Moment hierarchy for the spin-1/2 Heisenberg model on the pendant-spin pyrochlore lattice, J = (1, 1)

Spins 1/2 sit on the infinite pyrochlore lattice with one extra site hanging from every site. Its 3D cell has eight sites (A1 to A4, B1 to B4), and A2(0,−1,0) is A2 shifted by (0,−1,0) cells. Each cell's 16 bonds form two symmetry classes:
class 1, J₁ = 1: A1–A2, A1–A2(0,−1,0), A1–A3, A1–A3(−1,0,0), A1–A4, A1–A4(0,0,1), A2–A3, A2–A3(−1,1,0), A2–A4, A2–A4(0,1,1), A3–A4, A3–A4(1,0,1) (making a connected net)
class 2, J₂ = 1: A1–B3, A2–B2, A3–B4, A4–B1 (to the pendant sites, making dimers)
H = Σ J Sᵢ·Sⱼ counts each bond once, with ħ = 1. Bound the ground-state energy per site, e.

Bounds and proved ranges are rounded outwards (lower ends down, upper ends up), and a tiny safety margin can shift even round values. Gaps and percentages come from the printed numbers.

Let c₁, c₂ be the means of ⟨S·S⟩ over each class. Then e = 1.5 c₁ + 0.5 c₂. Squares give a first bound. Their four-spin terms cancel by S×S = iS, and an unbonded pair is given its extreme S·S.
Let S be A1's spin, and L₁ the sum over A2, A2(0,−1,0), A3, A3(−1,0,0), A4, A4(0,0,1) and L₂ the spin of B3. For U = −2.3 S − 0.2 L₁ − 0.5 L₂ + iS×(0.5 L₁ + L₂) and V = 1.2 + S·(0.5 L₁ + L₂),
  0 ≤ U†·U + V² = 5.4075 + 3.97 S·L₁ + 7.3 S·L₂ + 0.2275 L₁² + 0.95 L₁·L₂ + L₂².
On average S·L₁ = 6c₁, S·L₂ = c₂, L₁² ≤ 9 + 12c₁, L₁·L₂ ≤ 1.5 and L₂² = 0.75, so 26.55 c₁ + 7.3 c₂ ≥ −9.63.
Multiplying by 0.0565 gives e ≥ −0.5441 + R, with the remainder R = −0.00008 c₁ + 0.08755 c₂ (rounded away from zero). Since c₁ ≤ 1/4 and c₂ ≥ −3/4, R ≥ −0.06569. So e ≥ −0.6098.

Any state bounds e from above. These repeat a unit along the given cell vectors, perhaps with commuting or disjoint gates on top, so that interval arithmetic can evaluate them on the infinite lattice.
optimized unit | repeated by | e ≤
eight unentangled spins | (1,0,0) (0,1,0) (0,0,1) | −0.25 + 10⁻⁶
eight spins with 16 commuting gates exp(−iθSᶻSᶻ), one a bond, in local axes | (1,0,0) (0,1,0) (0,0,1) | −0.4050
one 16-site cluster | (1,0,0) (1,−1,1) (0,1,1) | −0.4326
one 16-site cluster joined by two 4-site gates | (1,0,0) (0,1,2) (0,1,0) | −0.4419

The matrix ⟨P†Q⟩ over any list of operators is positive semidefinite in every state. A ground state averaged over symmetries keeps its energy, so entries can be equated under translations and 48 point operations, and many vanish or coincide by spin symmetries and time reversal. Optimizing over the remaining entries, or moments, is a semidefinite program, whose dual certificate is verified in interval arithmetic. Lists are centred on A1 and B1, with 1 included, and reach is the sum of an operator's sites' distances from the centre, in bonds. For example, with A1, A2, B3 as sites 0 to 2, the matrix's real part, summed over components, includes
P \ Q | S₀ | S₁ | S₂ | iS₀×S₁ | iS₀×S₂
S₀ | 3/4 | c₁ | c₂ | −c₁ | −c₂
S₁ | c₁ | 3/4 | ⟨S₁·S₂⟩ | c₁ | 0
S₂ | c₂ | ⟨S₁·S₂⟩ | 3/4 | 0 | c₂
iS₀×S₁ | −c₁ | c₁ | 0 | 3/8 − (1/2)c₁ | (1/2)⟨S₁·S₂⟩
iS₀×S₂ | −c₂ | 0 | c₂ | (1/2)⟨S₁·S₂⟩ | 3/8 − (1/2)c₂

rung | operators added (how many at each centre) | moments | e ≥ | relative gap to −0.4419 | uncertified c₁, c₂ | seconds
1 | Sᵢ to reach 1 (8+2) | 5 | −0.7501 | 70% | −0.25, −0.75 | <0.1
2 | Sᵢ to reach 3 (98+32) | 82 | −0.7501 | 70% | −0.25, −0.75 | <0.1
3 | Sᵢ·Sⱼ on bonds to reach 6 (193+55) | 335 | −0.5838 | 32% | −0.18, −0.63 | 0.8
4 | Sᵢ×Sⱼ on bonds to reach 4 (55+13) | 450 | −0.4823 | 9.1% | −0.12, −0.60 | 1
5 | rank-2 SᵢSⱼ on bonds to reach 4 (55+13) | 450 | −0.4823 | 9.1% | −0.12, −0.60 | 1
6 | products of spins two steps apart to reach 2 (117+18) | 996 | −0.4810 | 8.8% | −0.12, −0.60 | 3
7 | three-spin products to reach 2 (84+0) | 1226 | −0.4797 | 8.6% | −0.12, −0.60 | 5
8 | Sᵢ·Sⱼ on bonds to reach 7 (343+127); Sᵢ×Sⱼ on bonds to reach 6 (193+55); rank-2 SᵢSⱼ on bonds to reach 6 (193+55); products of spins two steps apart to reach 3 (261+18); three-spin products to reach 3 (188+24) | 3599 | −0.4763 | 7.8% | −0.11, −0.61 | 62
Rank 2 is the symmetric traceless part of the tensor product, and pairs two steps apart get all three products. Three-spin products live on connected triples, as Sᵢ(Sⱼ·Sₖ) and Sᵢ·(Sⱼ×Sₖ). Here and below, a list inherits the bound of any list that it contains, where that is higher than its own solve gave.

Starting from rung 7's −0.4797, each group of operators is either dropped or extended by one shell, and the extensions' gains were used to choose rung 8:
operators | e ≥ if dropped | next reach (how many) | moments | e ≥ if extended
Sᵢ | −0.4825 | 4 (224+98) | 1916 | −0.4796
Sᵢ·Sⱼ on bonds | −0.4808 | 7 (343+127) | 1683 | −0.4797
Sᵢ×Sⱼ on bonds | −0.4829 | 5 (127+37) | 1717 | −0.4778
rank-2 SᵢSⱼ on bonds | −0.4797 | 5 (127+37) | 1717 | −0.4797
products of spins two steps apart | −0.4817 | 3 (261+18) | 1895 | −0.4795
three-spin products | −0.4810 | 3 (188+24) | 1453 | −0.4784
Dropping Sᵢ×Sⱼ on bonds costs most, 0.0032 or 8.5% of that rung's gap. Of the extensions that were run, that of Sᵢ×Sⱼ on bonds gains most, 0.0019 or 5.0% of that rung's gap. Adding Sᵢ·Sⱼ on bonds gained 0.1663 at first, but only 0.0011 of that is lost by dropping them now.

Rung 8 raises the −0.6098 worked out above to −0.4763, with a separate certificate that isn't printed. So −0.4763 ≤ e ≤ −0.4419, which is 0.1919 to 0.2263 below the unentangled state's −0.25. Minimizing and maximizing a mean under rung 7 and e ≤ −0.4419 bounds it too.
symmetry-averaged mean | rung 8, uncertified | best trial state | proved range
c₁ | −0.113 | −0.082 | −0.163 to −0.052
c₂ | −0.613 | −0.639 | −0.726 to −0.396
S·S on A1–B1 (2 steps) | 0.091 | not run | 0.029 to 0.113
S·S on A1–A2(−1,0,0) (2 steps) | 0.021 | not run | −0.061 to 0.092
S·S on A1–A1(1,−1,0) (3 steps) | −0.011 | not run | −0.187 to 0.233
S·S on A1–B1(−1,0,0) (3 steps) | −0.022 | not run | −0.138 to 0.101
S·S on A1–B3(1,−1,0) (4 steps) | 0.013 | not run | not run

At other values of J₂, rung 7 and a state with commuting gates, its repeating unit and angles chosen afresh for each row, give these bounds, beside the rung's uncertified means:
J₂ | e ≥ | e ≤ | relative gap | c₁ | c₂ | S·S on A1–B1
0.25 | −0.2963 | −0.2466 | 20% | −0.17 | −0.30 | 0.08
0.5 | −0.3444 | −0.2883 | 19% | −0.15 | −0.46 | 0.10
0.75 | −0.4075 | −0.3412 | 19% | −0.13 | −0.55 | 0.10
1.25 | −0.5579 | −0.4792 | 16% | −0.10 | −0.64 | 0.09
1.5 | −0.6399 | −0.5635 | 14% | −0.09 | −0.67 | 0.08
2 | −0.8110 | −0.7499 | 8.1% | −0.08 | −0.70 | 0.07